Bosons with frustrated hopping on the breathing kagome lattice at filling 1

Each site of the infinite breathing kagome lattice (up and down triangles share corners) holds any number of bosons, n = b†b. A site has 2 up bonds and 2 down bonds.
H = Σ_up K_ij + ½ Σ_down K_ij + Σ u_i, with K_ij = b_i†b_j + h.c. and u = 15n(n − 1).
Bound e, the lowest energy per site at mean density ⟨n⟩ = 1.

Bounds and percentage ranges are rounded outwards (lower ends down, upper ends up). Gaps and other percentages come from the printed numbers.

Anderson's bound writes H as a sum of overlapping cluster Hamiltonians h, each at least its lowest level. A chemical potential handles the density: replacing u by v = u − 2n shifts e by −2. Each h conserves N = Σ n, so small N can be diagonalized (levels at or near the minimum are rounded down, to certified floors). For the tail of large N, h is bounded by a sum of one-site floors, since ±K_ij ≤ n_i + n_j.
An up bond has h = K₁₂ + (1/3)(v₁ + v₂). On |0, 2⟩, |1, 1⟩, |2, 0⟩ it is [26/3, √2, 0; √2, −4/3, √2; 0, √2, 26/3]. For N = 0…2 the lowest levels are 0, −1.667, −1.7185. For whole n the floor is 5n² − (20/3)n ≥ 8n − 29/3 on each end, so h ≥ 8N − 58/3, which is at least 4.6666 from N = 3 on.
A down bond has 1/2 times the h of an up bond.
So e ≥ 2 − 1.7185 − 0.8593 ≥ −0.578.

For the star of bonds around a site, let h be 0.85u − 12n at the centre, plus the mean of 0.12u − 1.35n + K over its 2 up neighbours, plus the mean of 0.03u − 0.07n + 0.5K over its 2 down neighbours. For N = 0…10 the lowest levels are 0, −12.054, −12.84, −13.517, −13.589, −13.6248, −13.271, −12.848, −12.112, −11.273, −10.308. For whole n the floor is 12.75n² − 26.25n ≥ 0.7n − 14.2 on the centre, 0.9n² − 2.075n ≥ 0.7n − 1.95 on each of 2 tips and 0.225n² − 0.51n ≥ 0.7n − 1.605 on each of 2 tips, so h ≥ 0.7N − 21.31, which is at least −13.61 from N = 11 on. The stars add up to H with u replaced by u − 13.42n, so e ≥ 13.42 − 13.6248 ≥ −0.205.

Trial states bound e from above. The best Gutzwiller product of one-site states that was found has n = 1. On-site energy 0 and hopping 0 give e ≤ 0.000. Products of clusters of 2 sites, holding 1/3 of the up bonds and 1/6 of the down bonds, give −0.049. Those of 3 sites, holding all the up bonds, give −0.120.

In the table, a cluster's bonds first have equal weights within a class, each with its share of its ends. Then each u, n and bond gets its own weight. The chemical potential is optimized for every entry. Sectors up to the listed N are certified one by one. A star's rim is the bonds among its tips. An asterisk means that the tail's floor is reached, so a higher N could do better. Gaps from the reweighted bounds to −0.120 are relative to T = 0.227, the size of the hopping energy in the cluster product.
clusters | sites | N ≤ | states in the largest sector | e ≥ (equal) | e ≥ (reweighted) | gap | seconds
bonds | 2, 2 | 24 | 25 | −0.578 | −0.578 | 202% | 0.3
pairs of adjacent bonds of one class | 3, 3 | 6 | 28 | −0.399 | −0.342 | 98% | 0.3
triangles | 3, 3 | 6 | 28 | −0.257 | −0.257 | 60% | 0.09
stars | 5 | 11 | 1365 | −0.264 | −0.205 | 37% | 7
stars with their rims | 5 | 14 | 3060 | −0.213 | −0.164* | 19% | 26

For the stars with their rims, leaving the weights of n, of u or of the bonds unoptimized gives −0.195, −0.206 or −0.212. With all weights free, also making equivalent sites agree on every P(n) up to n = 4 gives −0.163. Thus −0.163 ≤ e ≤ −0.120, and the Gutzwiller bound is too high by 52% to 72% of T.

With the hopping scaled by s, using reweighted stars with their rims (the Gutzwiller bound stays at 0):
s | e ≥
1/4 | −0.011
1/2 | −0.042
3/4 | −0.093
5/4 | −0.254 (limited by the tail)
3/2 | −0.361 (limited by the tail)
2 | −0.623 (limited by the tail)
As e is concave in s, the true hopping energy at s = 1 is at least (−0.361 + 0.12)/0.5 = −0.482 and at most (−0.12 + 0.042)/0.5 = −0.156.